Two-electron density-matrix bounds for the silylmethyl radical (H₃SiCH₂), (7e, 7o)

The model geometry is Cs, with these bond lengths in Å: Si–C 1.85; C–H1, C–H2 1.09; Si–H3 1.50; Si–H4, Si–H5 1.49. Angles: H3–Si–C 112°, H4–Si–C 110°, H1–C–Si 123°. Dihedrals: H3–Si–C–H1 −89°, H4–Si–C–H1 31°, H5–Si–C–H1 151°. H is the Coulomb Hamiltonian of 7 electrons in the 7 natural orbitals of a ²A′ CASSCF/def2-SVP solution, with 9 inner orbitals (7 a′, 2 a″) kept full. This finite model is defined by its integrals in double precision, and its lower bounds say nothing about the continuum.

Orbitals (Cs labels; main atomic weights):
1 (a′): σ(Si–C, Si–H); Si 3s 30%, C 2p 22%, H4/H5 1s 22%
2 (a′): σ(Si–C, Si–H); Si 3p 35%, H4/H5 1s 31%, C 2p 21%
3 (a″): σ(Si–H4, Si–H5); H4/H5 1s 59%, Si 3p 40%
4 (a′): C 2p
5 (a′): σ*(Si–C, Si–H); Si 3s 41%, H4/H5 1s 35%
6 (a″): σ*(Si–H4, Si–H5); Si 3p 51%, H4/H5 1s 39%
7 (a′): σ*(Si–C); Si 3p 53%, C 2p 13%, non-valence 13%

The determinant Φ with occupations |2221000⟩ and unpaired spins up lies at −329.5386 hartree. E is H's lowest doublet eigenvalue, in millihartree (mEh) from there, and −E will be called the correlation energy. How closely does each positivity condition bound E, and what does it forbid?

Energy bounds are rounded outwards (lower ones down, upper ones up). The gaps and percentages that follow come from the printed numbers, and are rounded down where marked ≥.

⟨H⟩ is linear in the one- and two-electron density matrices (the moments), so its minimum under conditions that every state obeys is a lower bound, here certified in interval arithmetic. The minimizing moments are called the optimum. With annihilators a, occupations n = a†a and their total N, ⟨B†B⟩ ≥ 0 for any linear combination B of monomials aa (D), a†a† (Q) or a†a (G). For aaa (T1) or a†aa (T2), the three-electron terms cancel in ⟨B†B + BB†⟩ ≥ 0. With S_z = S = 1/2, the sum rules are ⟨X(N↑ − 4)⟩ = ⟨X(N↓ − 3)⟩ = ⟨XS₊⟩ = 0 for X = 1 or a†a. They fix 6 ↑↑, 12 ↑↓ and 3 ↓↓ electron pairs, and 3, 12 and 6 hole pairs. The 923 distinct moments fill blocks of these sizes.
operators | A′ | A″
D, Q, ΔS_z = 0 | 29 | 20
D, Q, ΔS_z = ±1 | 11 | 10
G, ΔS_z = 0 | 58 | 40
G, ΔS_z = ±1 | 29 | 20
T1, ΔS_z = ±1/2 | 75 | 72
T1, ΔS_z = ±3/2 | 15 | 20
T2, ΔS_z = ±1/2 | 260 | 230
T2, ΔS_z = ±3/2 | 75 | 72

H couples Φ by V = 88 mEh to a function with occupations |2111110⟩ that lies Δ = 1703 above it, so those two alone reach about Δ/2 − √(V² + Δ²/4) = −4.5. Full CI (404 ²A′ functions) gives a state Ψ with the leading weights |2221000⟩ 0.972, |2111110⟩ 0.0041, |1121101⟩ 0.0034, |1211110⟩ 0.0030, |2201020⟩ 0.0027, |2201200⟩ 0.0025 and occupations 1.986, 1.981, 1.979, 1.000, 0.024, 0.016, 0.014. Ψ proves E ≤ −40.6749 and is numerically exact, so a lower bound's gap to that is its own slack. Among cheaper upper bounds, CISD (89 functions) gives −39.91, CISDT (239 functions) gives −40.05 and CISDTQ (361 functions) gives −40.6714, with excitations counted by orbital occupations.

In the ladder, Pauli caps each spin orbital at one electron. An eigenvalue is the least value of a condition's mean square over B with coefficients of norm 1, and the last column has those below −10⁻⁵ of the next two conditions, at each optimum.
conditions | E ≥ | gap | gap over −E | seconds | eigenvalues
D | −2445 | 2404.3251 | 5911% | 0.9 | Q −2.5, G −8.9
D+Pauli | −1761 | 1720.3251 | 4229% | 0.8 | Q −1.0, G −4.6
DQ | −79.9 | 39.2251 | 96% | 1.0 | G −0.19, T1 −0.048
DG | −44.49 | 3.8151 | 9.4% | 1.5 | Q −0.012, T1 −0.013
DQG | −43.38 | 2.7051 | 6.7% | 1.7 | T1 −0.0028, T2 −0.0045
DQG+T1 | −41.054 | 0.3791 | 0.93% | 2.8 | T2 −0.00047
DQG+T2 | −40.6886 | 0.0137 | 0.034% | 14 | –
DQG+T1+T2 | −40.6884 | 0.0135 | 0.033% | 16 | –

D alone lets orbital 2 [σ(Si–C, Si–H)] hold 3.42 electrons, and Pauli closes 28% of the D gap.

The D+Pauli optimum violates Q, for example on orbitals 1, 2 [σ(Si–C, Si–H)] and 3 [σ(Si–H4, Si–H5)]. Take B₁ = a†₁↑a†₃↑ and B₂ = a†₂↑a†₃↑.
rounded mean of | Ψ | D+Pauli
B₁†B₁ = (1−n₁↑)(1−n₃↑) = 1 − n₁↑ − n₃↑ + n₁↑n₃↑ | 0.000 | 0.402
B₂†B₂ = (1−n₂↑)(1−n₃↑) = 1 − n₂↑ − n₃↑ + n₂↑n₃↑ | 0.000 | 0.102
B₁†B₂ = −(1 − n₃↑)a†₂↑a₁↑ | 0.000 | −1.198
In the last column the cross term's size exceeds the Cauchy–Schwarz limit √(0.402×0.102) = 0.202. For B = B₁ + B₂, ⟨B†B⟩ = 0.402 + 0.102 − 2×1.198 = −1.892, against 0.000 in Ψ. In all, Q closes 98% of the D+Pauli gap. Imposing this 2×2 block alone gives E ≥ −1617, or 8.6% of the gain from Q. All of Q on these 3 orbitals gives E ≥ −852, or 54% of that gain.

The DQ optimum violates G, for example on orbitals 1, 2 [σ(Si–C, Si–H)]. Take B₁ = a†₂↑a₁↑ and B₂ = a†₁↓a₂↓.
rounded mean of | Ψ | DQ
B₁†B₁ = n₁↑(1−n₂↑) = n₁↑ − n₁↑n₂↑ | 0.009 | 0.001
B₂†B₂ = (1−n₁↓)n₂↓ = n₂↓ − n₁↓n₂↓ | 0.007 | −0.001
B₁†B₂ = a†₁↑a₂↑a†₁↓a₂↓ = a†₁↑a†₁↓a₂↓a₂↑ | 0.003 | 0.010
The last column's −0.001 for B₂ is already impossible, and the cross term makes it worse. For B = B₁ − B₂, ⟨B†B⟩ = 0.001 − 0.001 − 2×0.010 = −0.020, against 0.010 in Ψ. In all, G closes 93% of the DQ gap. Imposing this 2×2 block alone gives E ≥ −79.4, or 1.4% of the gain from G. All of G on these 2 orbitals gives E ≥ −75.8, or 11% of that gain.

The DG optimum violates Q, for example on orbitals 1 [σ(Si–C, Si–H)], 3 [σ(Si–H4, Si–H5)] and 6 [σ*(Si–H4, Si–H5)]. Take B₁ = a†₆↑a†₆↓, B₂ = a†₃↑a†₃↓ and B₃ = a†₁↑a†₁↓.
rounded mean of | Ψ | DG
B₁†B₁ = (1−n₆↑)(1−n₆↓) = 1 − n₆↑ − n₆↓ + n₆↑n₆↓ | 0.9877 | 0.9876
B₂†B₂ = (1−n₃↑)(1−n₃↓) = 1 − n₃↑ − n₃↓ + n₃↑n₃↓ | 0.0063 | 0.0051
B₃†B₃ = (1−n₁↑)(1−n₁↓) = 1 − n₁↑ − n₁↓ + n₁↑n₁↓ | 0.0026 | 0.0028
B₁†B₂ = a₆↓a₆↑a†₃↑a†₃↓ = a†₃↑a†₃↓a₆↓a₆↑ | −0.0519 | −0.0596
B₁†B₃ = a₆↓a₆↑a†₁↑a†₁↓ = a†₁↑a†₁↓a₆↓a₆↑ | −0.0158 | −0.0429
B₂†B₃ = a₃↓a₃↑a†₁↑a†₁↓ = a†₁↑a†₁↓a₃↓a₃↑ | 0.0023 | −0.0008
For B = B₁ + 7B₂ + 8B₃, the last column gives ⟨B†B⟩ = 0.9876 + 49×0.0051 + 64×0.0028 − 14×0.0596 − 16×0.0429 − 112×0.0008 = −0.1937, against 0.7410 in Ψ. In all, Q closes 29% of the DG gap. Imposing this 3×3 block alone gives E ≥ −44.47, or 1.8% of the gain from Q. All of Q on these 3 orbitals gives E ≥ −44.46, or 2.7% of that gain.

The DQG optimum violates T1, for example on orbitals 1, 2 [σ(Si–C, Si–H)], 3 [σ(Si–H4, Si–H5)], 5 [σ*(Si–C, Si–H)] and 6 [σ*(Si–H4, Si–H5)]. Take B₁ = a₅↑a₂↑a₁↑ and B₂ = a₆↑a₃↑a₁↑ (braces are anticommutators).
rounded mean of | Ψ | DQG
{B₁†, B₁} = n₁↑n₂↑n₅↑ + (1−n₁↑)(1−n₂↑)(1−n₅↑) = 1 − n₁↑ − n₂↑ − n₅↑ + n₁↑n₂↑ + n₁↑n₅↑ + n₂↑n₅↑ | 0.0052 | 0.0053
{B₂†, B₂} = n₁↑n₃↑n₆↑ + (1−n₁↑)(1−n₃↑)(1−n₆↑) | 0.0019 | 0.0006
{B₁†, B₂} = [n₁↑ + (1−n₁↑)]a†₂↑a†₅↑a₆↑a₃↑ = a†₂↑a†₅↑a₆↑a₃↑ | 0.0029 | 0.0027
In the last column the cross term's size exceeds the Cauchy–Schwarz limit √(0.0053×0.0006) = 0.0018. For B = B₁ − 2B₂, ⟨B†B + BB†⟩ = 0.0053 + 4×0.0006 − 4×0.0027 = −0.0031, against 0.0012 in Ψ. In all, T1 closes 86% of the DQG gap. Imposing this 2×2 block alone gains next to nothing. All of T1 on these 5 orbitals gives E ≥ −43.17, or 9.0% of the gain from T1.

The DQG optimum violates T2, for example on orbitals 5 [σ*(Si–C, Si–H)], 6 [σ*(Si–H4, Si–H5)] and 7 [σ*(Si–C)]. Take B₁ = a†₅↑a₇↓a₆↓ and B₂ = a†₆↑a₇↓a₅↓.
rounded mean of | Ψ | DQG
{B₁†, B₁} = (1−n₅↑)n₆↓n₇↓ + n₅↑(1−n₆↓)(1−n₇↓) = n₅↑ − n₅↑n₆↓ − n₅↑n₇↓ + n₆↓n₇↓ | 0.00627 | 0.00693
{B₂†, B₂} = n₅↓(1−n₆↑)n₇↓ + (1−n₅↓)n₆↑(1−n₇↓) | 0.00388 | 0.00253
{B₁†, B₂} = −[n₇↓ + (1−n₇↓)]a†₆↑a†₆↓a₅↓a₅↑ = −a†₆↑a†₆↓a₅↓a₅↑ | −0.00414 | −0.00463
In the last column the cross term's size exceeds the Cauchy–Schwarz limit √(0.00693×0.00253) = 0.00419. For B = B₁ + 2B₂, ⟨B†B + BB†⟩ = 0.00693 + 4×0.00253 − 4×0.00463 = −0.00147, against 0.00523 in Ψ. In all, T2 closes 99.5% of the DQG gap. Imposing this 2×2 block alone gains next to nothing. All of T2 on these 3 orbitals gives E ≥ −43.34, or 1.5% of the gain from T2.

T2 closes 96% of the DQG+T1 gap. Its eigenvalue −0.00047 at that optimum belongs to B = 0.28 a†₇↓a₅↓a₅↑ − 0.27 n₃↓a₅↑ + 0.24 n₅↓a₇↑ − 0.21 a†₃↑a₆↑a₂↑ + 0.21 n₅↓a₅↑ + …

The optima's moments, here and above, are uncertified. In this selection, n with no arrow counts both spins, and S is an orbital's spin.
rounded mean of | Ψ | DQG+T1+T2 | DQG+T1 | DQG | DQ
n₁ | 1.986 | 1.986 | 1.986 | 1.984 | 1.965
n₂ | 1.981 | 1.981 | 1.980 | 1.979 | 1.962
n₃ | 1.979 | 1.979 | 1.978 | 1.978 | 1.964
n₄ | 1.000 | 1.000 | 1.000 | 1.001 | 1.004
n₅ | 0.024 | 0.024 | 0.024 | 0.024 | 0.037
n₆ | 0.016 | 0.016 | 0.016 | 0.018 | 0.034
n₇ | 0.014 | 0.014 | 0.014 | 0.016 | 0.034
a†₆↑a†₆↓a₃↓a₃↑ | −0.052 | −0.052 | −0.053 | −0.059 | −0.108
a†₅↑a†₅↓a₃↓a₃↑ | −0.049 | −0.049 | −0.049 | −0.051 | −0.061
a†₇↑a†₇↓a₂↓a₂↑ | −0.042 | −0.042 | −0.043 | −0.054 | −0.099
S₅·S₆ | −0.005 | −0.005 | −0.005 | −0.005 | −0.004

So −40.6884 ≤ E ≤ −40.6749. CISD provably holds at least 39.91/43.38 ≥ 92.0% of the correlation energy by DQG, and 39.91/40.6884 ≥ 98.0% by DQG+T1+T2.